Raising a lower bound with many small moment matrices: 6 electrons in 5 orbitals of triplet cyclobutanone with its O–C2 bond stretched to 2.20 Å

Triplet cyclobutanone (C₄H₆O, SMILES O=C1CCC1, with its heavy atoms numbered from the left), with its O–C2 bond stretched from 1.26 to 2.20 Å. We keep 6 electrons in 5 localized ROHF/6-31G orbitals of the triplet, and freeze the other 32. Filled in the mean field: 1 = σ(O–C2), 2 = s(O). Half filled: 3 = p(O), 4 = sp(C2). Empty: 5 = σ*(O–C2).

Let a_p and b_p remove an up and a down electron from orbital p, and E_pq = a_p†a_q + b_p†b_q. Then H = Σ h_pq E_pq + ½ Σ (pq|rs) (E_pq E_rs − δ_qr E_ps) is defined by these rounded integrals, with h_pq = h_qp and (pq|rs) = (qp|rs) = (rs|pq). Any others are set to zero. That can drop small repulsion integrals, apart from their mean field, which we add to h. With that and the rounding, this H is only a model of the active space. Energies are in millihartree.
h11 = −2919, h22 = −3884, h33 = −3264, h44 = −1897, h55 = −2143, h12 = −199, h14 = 289, h15 = −480, h24 = 13, h25 = −63, h45 = 316
(11|11) = 551, (11|22) = 563, (11|33) = 553, (11|44) = 363, (11|55) = 452, (22|22) = 802, (22|33) = 764, (22|44) = 267, (22|55) = 382, (33|33) = 802, (33|44) = 269, (33|55) = 380, (44|44) = 556, (44|55) = 467, (55|55) = 537
(12|12) = 84, (13|13) = 28, (14|14) = 58, (15|15) = 136, (23|23) = 153, (24|24) = 15, (25|25) = 39, (34|34) = 4, (35|35) = 12, (45|45) = 52
(11|12) = 44, (11|14) = −52, (11|15) = 76, (11|24) = −13, (11|25) = 30, (11|45) = −70, (22|12) = −26, (22|14) = −118, (22|15) = 190, (22|24) = 22, (22|25) = −18, (22|45) = −95, (33|12) = 14, (33|14) = −109, (33|15) = 176, (33|24) = 5, (33|25) = 9, (33|45) = −89, (44|12) = 18, (44|14) = 74, (44|15) = −79, (44|24) = −17, (44|25) = 21, (44|45) = 26, (55|12) = 27, (55|14) = 16, (55|15) = −53, (55|24) = −14, (55|25) = 28, (55|45) = −3
(12|14) = −3, (12|15) = 3, (12|24) = −33, (12|25) = 56, (12|45) = −4, (13|23) = 18, (13|34) = −10, (13|35) = 17, (14|15) = −74, (14|24) = −5, (14|45) = 17, (15|24) = 6, (15|25) = −3, (15|45) = −37, (23|34) = −4, (23|35) = 11, (24|25) = −22, (25|45) = −2, (34|35) = −6

E₀ is the lowest energy of this finite-basis H for 6 electrons with total spin 1. ⟨H⟩ is linear in the moments γ_pq = ⟨E_pq⟩ and Γ(pq|rs) = ⟨E_pq E_rs⟩ − δ_qr γ_ps, the spin-free one- and two-electron reduced density matrices (RDMs). As H is real, we can take the state to be real, with γ_pq = γ_qp and Γ(pq|rs) = Γ(rs|pq) = Γ(qp|sr). Minimizing ⟨H⟩ over all values of the moments that meet a chosen set of necessary conditions is a semidefinite program, and gives a lower bound (the variational 2-RDM method, or bootstrap).

Our operators are the excitations E_pq, the triplet excitations M_pq = √6 b_p†a_q, the singlet pairs S_pq = b_q a_p + b_p a_q, the triplet pairs T_pq = √6 a_q a_p, the hole pairs S† and T†, and c_p = √2 a_p and c†. The square roots only clear fractions. Averaging a state over all directions of its spin leaves γ and Γ unchanged, so we always do so, for trial states too. Then γ and Γ determine the averages of our operators' products. Normal ordering gives
⟨E_pq†E_rs⟩ = δ_pr γ_qs + Γ(qp|rs)
⟨M_pq†M_rs⟩ = 3δ_pr γ_qs − Γ(qp|rs) − 2Γ(qs|rp)

The N-representability conditions that we impose are:
- Sum rules, two for the number of electrons and one for the total spin: Σ γ_pp = 6, Σ_r Γ(pq|rr) = 5γ_pq and Σ Γ(pq|qp) = −10.
- Box bounds: 0 ≤ γ_pp ≤ 2, 0 ≤ Γ(pp|qq) ≤ 4, and any other γ is within ±1 and Γ within ±2.
- ⟨A†A⟩ ≥ 0 for each single operator A above.
- The square O†O has ⟨O†O⟩ ≥ 0 for every real combination O of the operators in a chosen basis, so that their moment matrix ⟨A†B⟩ is positive semidefinite. It has a block for each type of operator, and the constant 1 counts as type E. Complete blocks give the P (S, T), Q (S†, T†) and G (E, M) conditions.

This H is small enough to diagonalize, so we do that first. To make a trial state, we take the main kets of the exact lowest state, and optimize and round their amplitudes. This trial state, which we don't normalize, gives an upper bound. In its kets, pq creates the singlet pair a_p†b_q† + a_q†b_p†, pp creates a_p†b_p†, and a lone p creates a_p†.
ψ = 50|11 22 3 4⟩ − 10|22 55 3 4⟩ + 6|22 35 1 4⟩ − 6|22 44 3 5⟩ + 4|11 22 3 5⟩ + 3|22 55 1 3⟩ − |12 44 3 5⟩ − |12 55 3 4⟩
Its energy is U ≈ −11469.674, and its correlation energy, counted from its first ket, is 45. The orbitals hold 1.87, 2.00, 1.00, 1.00 and 0.13 electrons. By the gap we mean U minus the lower bound, and by a gain or loss a rise or fall of the lower bound. We also solve with complete blocks beforehand, and use that bound and E₀ to judge our progress and decide when to stop.

We start with these operators in the basis:
Complete blocks: S, S†, T, T†
The bound is then −12024.

Small matrices are cheaper than large ones, so instead of enlarging that basis we now choose small sets of operators of one type, and require each set's own moment matrix to be positive semidefinite. Sets may overlap. A step can start a new set, extend one, or merge two, and its cost is the number of new entries below the diagonal. At each step we look for moves that would rule out the current minimizer, and shortlist them by cheap estimates that use ψ. We try each candidate by solving again, and keep the one that gains most for its cost. Those that we show or work through are picked afterwards: the best of each sort of move, and a random sample of the others. Choices are made before rounding, and ties or very near ties are broken arbitrarily. Gains, losses and computed bounds follow from the rounded gaps, so a very small gain or loss shows as zero. Moments, matrix entries, weights and other diagnostics are each rounded from unrounded values, so they can disagree in the last digits, or show as zero when small. Numbers are computed in floating point unless they are called proved. Proved bounds are rounded outwards, and the windows between them come from the printed numbers, as do percentages. By the minimizer we mean the optimal moments, taken near their analytic centre if they aren't unique.

Steps 1 to 9, showing only what we keep:
step | gap | choice | cost | gain
1 | 554 | start {E15, E33, E44} | 3 | 82
2 | 472 | add E55 to {E15, E33, E44} | 3 | 119
3 | 353 | add E41 to {E15, E33, E44, E55} | 4 | 119
4 | 234.2 | start {E14, E15} | 1 | 17.5
5 | 216.7 | add E51 to {E15, E33, E41, E44, E55} | 5 | 68.0
6 | 148.7 | merge {E14, E15} and {E15, E33, E41, E44, E51, E55} | 5 | 73.3
7 | 75.4 | start {E34, E35} | 1 | 13.0
8 | 62.4 | add E45 to {E14, E15, E33, E41, E44, E51, E55} | 7 | 24.8
9 | 37.6 | add E21 to {E14, E15, E33, E41, E44, E45, E51, E55} | 8 | 9.7

The dual solution is a certificate: it writes ⟨H⟩ as the bound plus nonnegative terms, such as weighted squares. A term's slack is its value in ψ, so the slacks add up to the gap and show where the bound, or ψ, falls short. In a tight certificate, an operator's square can therefore have a large weight only if the operator nearly annihilates ψ. A certificate's split into squares isn't unique, so squares that we quote in different places can come from different splits.

Step 10. The gap is 27.94. We try 18 candidates, and show 6.
Slack in each block or other part of the certificate, leaving out any that rounds to zero: single operators 0.4, E 11.1, S 6.0, S† 5.0, T 1.5, T† 3.9.
Terms with most slack, taking at most one from each block: the square of E33 + E15 − 0.82 E44 − 0.67 E14 + … with weight 102 has 10; the square of S22† + 0.54 S25† + 0.47 S11† + 0.35 S15† + … with weight 64 has 3.1.
candidate | a violated O | ⟨O†O⟩ | in ψ | cost | gain
add E31 to {E34, E35} | E35 + 0.2 E31 | −0.056 | 0.036 | 2 | 1.48
add E54 to {E14, E15, E21, E33, E41, E44, E45, E51, E55} | E14 − 0.73 E33 + 0.7 E44 + 0.27 E55 − 0.13 E51 + 0.13 E54 | −0.0045 | 0.088 | 9 | 2.45
start {E24, E33, E55} | E24 − 0.2 E55 + 0.15 E33 | −0.024 | 0.025 | 3 | 0.34
start {E25, E33} | E25 − 0.1 E33 | −0.0069 | 0.012 | 1 | 0.13
start {E31, E35} | E35 + 0.2 E31 | −0.056 | 0.036 | 1 | 1.00
start {M25, M45, M55} | M25 − 0.9 M55 + 0.6 M45 | −0.22 | 0.078 | 3 | 0.58
We start {E31, E35}.

Step 11. The gap is 26.94. We try 19 candidates, and show 6.
The minimizer has Γ(25|33) = 0.17 (0.00 in ψ; coefficient 18 in ⟨H⟩, counting every term with this moment), Γ(25|52) = −0.21 (−0.13 in ψ; coefficient 39 in ⟨H⟩), Γ(33|44) = 1.11 (1.00 in ψ), γ33 = 1.09, γ44 = 0.99, γ55 = 0.22, Γ(25|44) = 0.00, Γ(33|33) = 0.20 and Γ(44|44) = 0.02. For O = E25 − 0.6 E33 + 0.6 E44,
⟨O†O⟩ = [γ55 + Γ(25|52)] + 0.36[γ33 + Γ(33|33)] + 0.36[γ44 + Γ(44|44)] − 1.2Γ(25|33) + 1.2Γ(25|44) − 0.72Γ(33|44) = 0.010 + 0.464 + 0.364 − 0.204 + 0.000 − 0.799 = −0.165, against 0.009 in ψ.
candidate | a violated O | ⟨O†O⟩ | in ψ | cost | gain
merge {E34, E35} and {E31, E35} | E34 − 0.9 E35 − 0.3 E31 | −0.074 | 0.074 | 1 | 0.48
add E52 to {E14, E15, E21, E33, E41, E44, E45, E51, E55} | E14 + 0.6 E21 − 0.6 E33 + 0.54 E44 − 0.11 E51 + 0.07 E52 | −0.0024 | 0.064 | 9 | 1.85
add E54 to {E14, E15, E21, E33, E41, E44, E45, E51, E55} | E15 − 0.3 E55 + 0.25 E51 − 0.2 E41 + 0.15 E33 − 0.12 E54 | −0.0045 | 0.025 | 9 | 2.74
start {E23, E43} | E23 − 0.6 E43 | −0.026 | 0.010 | 1 | 0.19
start {E25, E33, E44} | E25 − 0.6 E33 + 0.6 E44 | −0.17 | 0.009 | 3 | 1.25
start {M25, M45, M55} | M55 − 0.9 M25 − 0.6 M45 | −0.24 | 0.093 | 3 | 0.56
We merge {E34, E35} and {E31, E35}.

Step 12. The gap is 26.46. We try 19 candidates, and show 4.
The minimizer has Γ(25|33) = 0.17 (0.00 in ψ; coefficient 18 in ⟨H⟩), Γ(25|52) = −0.21 (−0.13 in ψ; coefficient 39 in ⟨H⟩), Γ(33|44) = 1.10 (1.00 in ψ), γ33 = 1.08, γ44 = 0.99, γ55 = 0.22, Γ(25|44) = 0.00, Γ(33|33) = 0.20 and Γ(44|44) = 0.02. For O = E25 − 0.6 E33 + 0.6 E44,
⟨O†O⟩ = [γ55 + Γ(25|52)] + 0.36[γ33 + Γ(33|33)] + 0.36[γ44 + Γ(44|44)] − 1.2Γ(25|33) + 1.2Γ(25|44) − 0.72Γ(33|44) = 0.010 + 0.461 + 0.364 − 0.204 + 0.000 − 0.792 = −0.161, against 0.009 in ψ.
candidate | a violated O | ⟨O†O⟩ | in ψ | cost | gain
add E52 to {E14, E15, E21, E33, E41, E44, E45, E51, E55} | E14 − 0.62 E33 + 0.6 E21 + 0.6 E44 − 0.1 E51 + 0.08 E52 | −0.0036 | 0.065 | 9 | 1.87
add E54 to {E14, E15, E21, E33, E41, E44, E45, E51, E55} | E15 − 0.3 E55 + 0.25 E51 − 0.2 E41 + 0.15 E33 − 0.13 E54 | −0.0066 | 0.026 | 9 | 2.70
start {E25, E33} | E25 − 0.1 E33 | −0.011 | 0.012 | 1 | 0.28
start {E25, E33, E44} | E25 − 0.6 E33 + 0.6 E44 | −0.16 | 0.009 | 3 | 1.26
We start {E25, E33, E44}.

Step 13. The gap is 25.20. We try 18 candidates, and show 7.
The minimizer has Γ(22|55) = 0.453 (0.25 in ψ), Γ(25|55) = −0.037 (−0.002 in ψ; coefficient 56 in ⟨H⟩), γ55 = 0.233, Γ(25|52) = −0.22 and Γ(55|55) = 0.190. For O = M25 − 0.6 M55,
⟨O†O⟩ = [3γ55 − 2Γ(22|55) − Γ(25|52)] + 0.36[3γ55 − 3Γ(55|55)] + 3.6Γ(25|55) = 0.013 + 0.046 − 0.133 = −0.074, against 0.045 in ψ.
candidate | a violated O | ⟨O†O⟩ | in ψ | cost | gain
merge {E14, E15, E21, E33, E41, E44, E45, E51, E55} and {E25, E33, E44} | E25 + 0.3 E45 + 0.2 E55 − 0.1 E33 − 0.1 E51 | −0.027 | 0.024 | 7 | 1.18
add E24 to {E14, E15, E21, E33, E41, E44, E45, E51, E55} | E24 + 0.6 E15 − 0.3 E55 + 0.2 E33 + 0.2 E51 | −0.10 | 0.036 | 9 | 2.75
add E55 to {E25, E33, E44} | E25 − 0.4 E33 + 0.3 E44 + 0.2 E55 | −0.015 | 0.016 | 3 | 0.42
start {E15, E24, E51} | E24 + 0.5 E15 + 0.2 E51 | −0.025 | 0.024 | 3 | 0.22
start {E23, E43} | E23 − 0.5 E43 | −0.027 | 0.0074 | 1 | 0.28
start {M21, M25} | M21 − M25 | −0.045 | 0.0033 | 1 | 0.33
start {M25, M55} | M25 − 0.6 M55 | −0.074 | 0.045 | 1 | 0.19
We start {M21, M25}.

Step 14. The gap is 24.87. We try 18 candidates, and show 8.
The minimizer has Γ(25|52) = −0.22 (−0.13 in ψ; coefficient 39 in ⟨H⟩). For A = E25, B = E33 and C = E51,
⟨A†A⟩ = γ55 + Γ(25|52) = 0.0072
⟨A†B⟩ = Γ(25|33) = 0.070, ⟨B†B⟩ = γ33 + Γ(33|33) = 1.28
⟨A†C⟩ = Γ(15|25) = 0.095, ⟨B†C⟩ = Γ(15|33) = −0.09, ⟨C†C⟩ = γ11 + Γ(15|51) = 1.71
So O = A − 0.06B − 0.06C has ⟨O†O⟩ = −0.0025, against 0.0066 in ψ.
candidate | a violated O | ⟨O†O⟩ | in ψ | cost | gain
merge {E14, E15, E21, E33, E41, E44, E45, E51, E55} and {E25, E33, E44} | E25 + 0.5 E15 + 0.4 E14 + 0.4 E45 | −0.030 | 0.018 | 7 | 1.09
add E24 to {E14, E15, E21, E33, E41, E44, E45, E51, E55} | E24 + 0.6 E15 − 0.3 E55 + 0.2 E33 + 0.2 E51 | −0.093 | 0.036 | 9 | 2.48
add E51 to {E25, E33, E44} | E25 − 0.2 E33 + 0.2 E44 − 0.06 E51 | −0.0049 | 0.0044 | 3 | 0.27
add E55 to {E25, E33, E44} | E25 − 0.35 E33 + 0.3 E44 + 0.2 E55 | −0.0093 | 0.011 | 3 | 0.27
start {E23, E34, E43} | E23 − 0.6 E43 − 0.5 E34 | −0.041 | 0.017 | 3 | 0.31
start {E23, E43} | E23 − 0.5 E43 | −0.026 | 0.0074 | 1 | 0.24
start {E24, E33, E44} | E24 + 0.4 E33 − 0.4 E44 | −0.027 | 0.0039 | 3 | 0.36
start {M25, M45, M55} | M55 − 0.9 M25 − 0.6 M45 | −0.19 | 0.093 | 3 | 0.52
We add E24 to {E14, E15, E21, E33, E41, E44, E45, E51, E55}.

Step 15. The gap is 22.39. We try 18 candidates, and show 8.
The minimizer has Γ(55|55) = 0.176 (0.08 in ψ), Γ(45|55) = −0.082 (−0.03 in ψ; coefficient −6 in ⟨H⟩), γ44 = 0.98, γ45 = 0.064, γ55 = 0.220, Γ(44|55) = 0.15, Γ(45|45) = 0.04 and Γ(45|54) = −0.07. For O = M55 − 0.5 M45 − 0.2 M54,
⟨O†O⟩ = [3γ55 − 3Γ(55|55)] + 0.25[3γ55 − 2Γ(44|55) − Γ(45|54)] + 0.04[3γ44 − 2Γ(44|55) − Γ(45|54)] + 3Γ(45|55) − 0.4[3γ45 − 3Γ(45|55)] − 0.6Γ(45|45) = 0.132 + 0.108 + 0.108 − 0.246 − 0.175 − 0.024 = −0.097, against 0.12 in ψ.
candidate | a violated O | ⟨O†O⟩ | in ψ | cost | gain
merge {E25, E33, E44} and {E14, E15, E21, E24, E33, E41, E44, E45, E51, E55} | (no short one found with round coefficients and a sizeable violation) | – | – | 8 | 0.91
add E11 to {E25, E33, E44} | E25 + 0.6 E44 − 0.3 E33 − 0.2 E11 | −0.0080 | 0.028 | 3 | 0.15
add E55 to {E25, E33, E44} | E25 − 0.3 E33 + 0.25 E44 + 0.1 E55 | −0.0051 | 0.0056 | 3 | 0.19
add the constant to {E14, E15, E21, E24, E33, E41, E44, E45, E51, E55} | E44 − 0.7 E21 − 0.6 E15 + 0.4 E55 − 0.2 E51 − 1.1 | −0.038 | 0.058 | 10 | 1.79
add E22 to {E14, E15, E21, E24, E33, E41, E44, E45, E51, E55} | E15 − 0.8 E44 + 0.5 E22 − 0.4 E55 + 0.3 E51 − 0.2 E41 | −0.029 | 0.076 | 10 | 1.82
add E54 to {E14, E15, E21, E24, E33, E41, E44, E45, E51, E55} | E14 − 0.73 E33 + 0.7 E44 + 0.2 E55 − 0.13 E51 + 0.1 E54 | −0.0067 | 0.075 | 10 | 2.07
start {M14, M45, M55} | M55 − 0.5 M45 − 0.4 M14 | −0.074 | 0.11 | 3 | 0.13
start {M45, M54, M55} | M55 − 0.5 M45 − 0.2 M54 | −0.10 | 0.12 | 3 | 0.21
We add E54 to {E14, E15, E21, E24, E33, E41, E44, E45, E51, E55}.

Step 16. The gap is 20.32. We try 18 candidates, and show 7.
candidate | a violated O | ⟨O†O⟩ | in ψ | cost | gain
merge {E25, E33, E44} and {E14, E15, E21, E24, E33, E41, E44, E45, E51, E54, E55} | (no short one found with round coefficients and a sizeable violation) | – | – | 9 | 1.02
add the constant to {E14, E15, E21, E24, E33, E41, E44, E45, E51, E54, E55} | E44 + 0.8 E14 − 0.8 E21 + 0.2 E55 − 0.1 E51 − 1.1 | −0.046 | 0.056 | 11 | 2.81
add E22 to {E14, E15, E21, E24, E33, E41, E44, E45, E51, E54, E55} | E15 − 0.7 E44 + 0.46 E22 + 0.3 E51 − 0.3 E55 − 0.2 E41 | −0.036 | 0.064 | 11 | 2.79
add M12 to {M21, M25} | M21 − 0.8 M25 + 0.1 M12 | −0.0087 | 0.0060 | 2 | 0.10
start {E11, E21, E44} | E21 − 0.4 E44 + 0.2 E11 | −0.0066 | 0.0067 | 3 | 0.09
start {E25, E33, E51} | E25 − 0.06 E33 − 0.06 E51 | −0.0034 | 0.0066 | 3 | 0.12
start {M15, M45, M55} | M55 − 0.5 M45 + 0.4 M15 | −0.051 | 0.089 | 3 | 0.05
We add the constant to {E14, E15, E21, E24, E33, E41, E44, E45, E51, E54, E55}.

Step 17. The gap is 17.51. We try 18 candidates, and show 9.
Slack by part: single operators 0.2, E 9.7, S 1.5, S† 3.8, T 1.3, T† 1.0.
The off-diagonal moments that lower the minimizer's energy most, relative to ψ, are Γ(15|15) = −0.45 (−0.37 in ψ; coefficient 136 in ⟨H⟩), Γ(14|15) = 0.20 (0.12 in ψ; coefficient −148 in ⟨H⟩), Γ(14|22) = 0.06 (0.02 in ψ; coefficient −236 in ⟨H⟩) and Γ(11|45) = 0.20 (0.14 in ψ; coefficient −140 in ⟨H⟩).
The minimizer has γ11 = 1.806 (1.87 in ψ), Γ(11|11) = 1.806, Γ(11|15) = −0.117, Γ(11|55) = 0.04 and Γ(15|51) = −0.01. For O = M11 − 0.07 M51,
⟨O†O⟩ = [3γ11 − 3Γ(11|11)] + 0.0049[3γ11 − 2Γ(11|55) − Γ(15|51)] + 0.42Γ(11|15) = 0.000 + 0.026 − 0.049 = −0.023, against 0.076 in ψ.
candidate | a violated O | ⟨O†O⟩ | in ψ | cost | gain
merge {E25, E33, E44} and {1, E14, E15, E21, E24, E33, E41, E44, E45, E51, E54, E55} | (no short one found with round coefficients and a sizeable violation) | – | – | 10 | 0.40
add E15 to {E25, E33, E44} | E25 − 0.3 E33 + 0.3 E44 + 0.2 E15 | −0.0046 | 0.0030 | 3 | 0.18
add E52 to {E25, E33, E44} | E25 − 0.3 E33 + 0.27 E44 + 0.03 E52 | −0.0020 | 0.0054 | 3 | 0.06
add E25 to {1, E14, E15, E21, E24, E33, E41, E44, E45, E51, E54, E55} | E25 − 0.55 E33 + 0.5 E44 + 0.2 E55 | −0.013 | 0.015 | 12 | 0.40
add M22 to {M21, M25} | M21 − 0.6 M22 − 0.5 M25 | −0.0094 | 0.0024 | 2 | 0.21
start {M11, M12} | M11 − 0.2 M12 | −0.016 | 0.095 | 1 | 0.06
start {M11, M12, M15} | M11 − 0.2 M12 − 0.2 M15 | −0.045 | 0.080 | 3 | 0.26
start {M11, M15} | M11 − 0.2 M15 | −0.028 | 0.079 | 1 | 0.14
start {M11, M51} | M11 − 0.07 M51 | −0.023 | 0.076 | 1 | 0.10
We start {M11, M15}.

Step 18. The gap is 17.37. We try 18 candidates, and show 8.
The minimizer has γ11 = 1.80 (1.87 in ψ) and Γ(22|25) = 0.04 (0.00 in ψ; coefficient −36 in ⟨H⟩). For A = M21, B = M22 and C = M25,
⟨A†A⟩ = 3γ11 − 2Γ(11|22) − Γ(12|21) = 0.005
⟨A†B⟩ = 3γ12 − 3Γ(12|22) = 0.009, ⟨B†B⟩ = 3γ22 − 3Γ(22|22) = 0.016
⟨A†C⟩ = 3γ15 − Γ(12|25) − 2Γ(15|22) = 0.008, ⟨B†C⟩ = 3γ25 − 3Γ(22|25) = −0.005, ⟨C†C⟩ = 3γ55 − 2Γ(22|55) − Γ(25|52) = 0.015
So O = A − 0.6B − 0.6C has ⟨O†O⟩ = −0.0078, against 0.0028 in ψ.
candidate | a violated O | ⟨O†O⟩ | in ψ | cost | gain
merge {E25, E33, E44} and {1, E14, E15, E21, E24, E33, E41, E44, E45, E51, E54, E55} | (no short one found with round coefficients and a sizeable violation) | – | – | 10 | 0.42
add E15 to {E25, E33, E44} | E25 − 0.3 E33 + 0.3 E44 + 0.2 E15 | −0.0046 | 0.0030 | 3 | 0.18
add E21 to {E25, E33, E44} | E25 + 0.6 E21 − 0.4 E33 + 0.35 E44 | −0.0059 | 0.0087 | 3 | 0.13
add E55 to {E25, E33, E44} | E25 − 0.5 E33 + 0.47 E44 + 0.2 E55 | −0.011 | 0.013 | 3 | 0.20
add E25 to {1, E14, E15, E21, E24, E33, E41, E44, E45, E51, E54, E55} | E25 − 0.5 E33 + 0.47 E44 + 0.2 E55 | −0.011 | 0.013 | 12 | 0.42
add M22 to {M21, M25} | M21 − 0.6 M22 − 0.6 M25 | −0.0078 | 0.0028 | 2 | 0.16
add M22 to {M11, M15} | M11 + 0.7 M22 − 0.2 M15 | −0.018 | 0.075 | 2 | 0.15
start {M11, M12, M51} | M11 − 0.2 M12 − 0.07 M51 | −0.013 | 0.078 | 3 | 0.08
We add M22 to {M21, M25}.

Step 19. The gap is 17.21. We try 18 candidates, and show 8.
The minimizer has γ11 = 1.80 (1.87 in ψ). For A = M11, B = M12 and C = M15,
⟨A†A⟩ = 3γ11 − 3Γ(11|11) = 0.023
⟨A†B⟩ = 3γ12 − 3Γ(11|12) = 0.091, ⟨B†B⟩ = 3γ22 − 2Γ(11|22) − Γ(12|21) = 0.57
⟨A†C⟩ = 3γ15 − 3Γ(11|15) = 0.105, ⟨B†C⟩ = 3γ25 − 2Γ(11|25) − Γ(12|51) = −0.01, ⟨C†C⟩ = 3γ55 − 2Γ(11|55) − Γ(15|51) = 0.49
So O = A − 0.2B − 0.2C has ⟨O†O⟩ = −0.014, against 0.080 in ψ.
candidate | a violated O | ⟨O†O⟩ | in ψ | cost | gain
merge {E25, E33, E44} and {1, E14, E15, E21, E24, E33, E41, E44, E45, E51, E54, E55} | (no short one found with round coefficients and a sizeable violation) | – | – | 10 | 0.37
merge {M11, M15} and {M21, M22, M25} | M11 + M25 + 0.8 M22 + 0.1 M21 | −0.014 | 0.079 | 6 | 0.09
add E15 to {E25, E33, E44} | E25 − 0.3 E33 + 0.3 E44 + 0.2 E15 | −0.0051 | 0.0030 | 3 | 0.20
add E52 to {E25, E33, E44} | E25 − 0.3 E33 + 0.28 E44 + 0.03 E52 | −0.0012 | 0.0050 | 3 | 0.04
add E54 to {E25, E33, E44} | E25 − 0.32 E33 + 0.3 E44 + 0.03 E54 | −0.00052 | 0.0032 | 3 | 0.02
add E25 to {1, E14, E15, E21, E24, E33, E41, E44, E45, E51, E54, E55} | E25 − 0.6 E33 + 0.5 E44 + 0.2 E55 | −0.011 | 0.019 | 12 | 0.37
add M12 to {M11, M15} | M11 − 0.2 M12 − 0.2 M15 | −0.014 | 0.080 | 2 | 0.08
start {M11, M12, M51} | M11 − 0.2 M12 − 0.06 M51 | −0.013 | 0.077 | 3 | 0.07
We add E15 to {E25, E33, E44}.

Step 20. The gap is 17.01. We try 18 candidates, and show 7.
Terms with most slack: the square of E44 − 0.95 E15 − 0.76 E33 + 0.67 E14 + … with weight 114 has 7.3; the square of S22† + 0.52 S11† + 0.26 S25† − 0.25 S12† + … with weight 83 has 1.8.
The minimizer has Γ(13|35) = −0.24 (−0.15 in ψ; coefficient 34 in ⟨H⟩) and Γ(35|53) = −0.08 (−0.03 in ψ; coefficient 12 in ⟨H⟩). For A = E35, B = E31 and C = E32,
⟨A†A⟩ = γ55 + Γ(35|53) = 0.1090
⟨A†B⟩ = γ15 + Γ(13|35) = −0.3162, ⟨B†B⟩ = γ11 + Γ(13|31) = 0.918
⟨A†C⟩ = γ25 + Γ(23|35) = 0.031, ⟨B†C⟩ = γ12 + Γ(13|32) = 0.017, ⟨C†C⟩ = γ22 + Γ(23|32) = 0.97
So O = A + 0.34B − 0.04C has ⟨O†O⟩ = −0.0013, against 0.041 in ψ.
candidate | a violated O | ⟨O†O⟩ | in ψ | cost | gain
merge {1, E14, E15, E21, E24, E33, E41, E44, E45, E51, E54, E55} and {E15, E25, E33, E44} | E25 + 0.6 E14 − 0.6 E33 + 0.5 E44 + 0.2 E55 − 0.1 E51 | −0.010 | 0.040 | 9 | 0.17
add E32 to {E31, E34, E35} | E35 + 0.34 E31 − 0.04 E32 | −0.0013 | 0.041 | 3 | 0.03
add E25 to {1, E14, E15, E21, E24, E33, E41, E44, E45, E51, E54, E55} | E25 + 0.6 E14 − 0.6 E33 + 0.5 E44 + 0.2 E55 − 0.1 E51 | −0.010 | 0.040 | 12 | 0.17
add E55 to {E15, E25, E33, E44} | E25 − 0.4 E33 + 0.36 E44 + 0.2 E55 + 0.1 E15 | −0.0028 | 0.012 | 4 | 0.08
add M12 to {M11, M15} | M11 − 0.2 M12 − 0.2 M15 | −0.013 | 0.080 | 2 | 0.08
add M22 to {M11, M15} | M11 + 0.6 M22 − 0.2 M15 | −0.011 | 0.076 | 2 | 0.07
start {M11, M12, M51} | M11 − 0.2 M12 − 0.06 M51 | −0.011 | 0.077 | 3 | 0.06
We add M12 to {M11, M15}.

Step 21. The gap is 16.93. We try 18 candidates, and show 7.
candidate | a violated O | ⟨O†O⟩ | in ψ | cost | gain
merge {1, E14, E15, E21, E24, E33, E41, E44, E45, E51, E54, E55} and {E15, E25, E33, E44} | E25 + 0.6 E14 − 0.6 E33 + 0.5 E44 + 0.2 E55 − 0.1 E51 | −0.011 | 0.040 | 9 | 0.16
add E32 to {E31, E34, E35} | E35 + 0.35 E31 − 0.04 E32 | −0.0013 | 0.043 | 3 | 0.03
add E25 to {1, E14, E15, E21, E24, E33, E41, E44, E45, E51, E54, E55} | E25 + 0.6 E14 − 0.6 E33 + 0.5 E44 + 0.2 E55 − 0.1 E51 | −0.011 | 0.040 | 12 | 0.16
add E52 to {1, E14, E15, E21, E24, E33, E41, E44, E45, E51, E54, E55} | (no short one found with round coefficients and a sizeable violation) | – | – | 12 | 0.39
add E24 to {E15, E25, E33, E44} | E25 − 0.7 E24 + 0.2 E15 − 0.17 E33 + 0.15 E44 | −0.0015 | 0.0026 | 4 | 0.05
add M24 to {M11, M12, M15} | M11 + 0.5 M24 − 0.25 M15 − 0.16 M12 | −0.0045 | 0.073 | 3 | 0.01
start {E31, E32, E35} | E35 + 0.35 E31 − 0.04 E32 | −0.0013 | 0.043 | 3 | 0.01
We add E52 to {1, E14, E15, E21, E24, E33, E41, E44, E45, E51, E54, E55}.

We stop here, because the gap meets our target of 16.65. We did try 18 more candidates, which would have gained up to 0.21, but we leave them out. We end with 5 sets and 93 entries, for which the bound is −11486.21 and the gap is 16.54:
set | loss if removed
E31, E34, E35 | 1.52
E15, E25, E33, E44 | 0.24
1, E14, E15, E21, E24, E33, E41, E44, E45, E51, E52, E54, E55 | 453
M21, M22, M25 | 0.04
M11, M12, M15 | 0.16
Merging all the sets of each type would take 151 entries and leave a gap of 16.36.

Completing every block, which gives all of P, Q and G, would leave a gap of 14.56. Adding the T1 and T2 conditions as well, ⟨O†O + OO†⟩ ≥ 0 for every cubic O, would leave 2.666.

The sum-of-squares certificate for the conditions that we chose, rounded to rational numbers and verified in exact arithmetic, proves E₀ ≥ −11486.21. These are some of its main squares:
weight | operator | slack
128 | E15 − 0.88 E44 + 0.61 E33 − 0.5 E14 + … | 5.6
49 | S45 + 0.48 S44 + 0.43 S55 − 0.04 S15 + … | 0.9
35 | S13† + 0.22 S35† − 0.21 S34† | 1.6
31 | S11† − 0.34 S45† − 0.28 S14† + 0.24 S55† + … | 0.8
29 | S55 − 0.84 S15 + 0.2 S11 + 0.12 S25 + … | 0.3
21 | E35 + 0.36 E31 − 0.26 E34 | 1.0
To see why E33 and E44 go together, note that E33|11 22 3 4⟩ = E44|11 22 3 4⟩. So this ket of ψ is annihilated by E33 − E44. Its square averages to 0.023 in ψ, against 1.0 for E33 alone.
Since S45 takes an electron from the nearly empty σ*(O–C2), it nearly annihilates ψ, and its square averages to only 0.064 there.
Note that S13†|22 35 1 4⟩ = −S35†|11 22 3 4⟩. These kets have amplitudes 6 and 50 in ψ, so they cancel in S13† + 0.12 S35†. Its square averages to 0.041 in ψ, against 0.064 for S13† alone.

With the trial state, we have proved −11486.21 ≤ E₀ ≤ −11469.67, a window of 16.54, or 37% of ψ's correlation energy. Our earlier diagonalization gave E₀ ≈ −11471.62, so the lower bound is off by 14.59 and the upper by 1.95.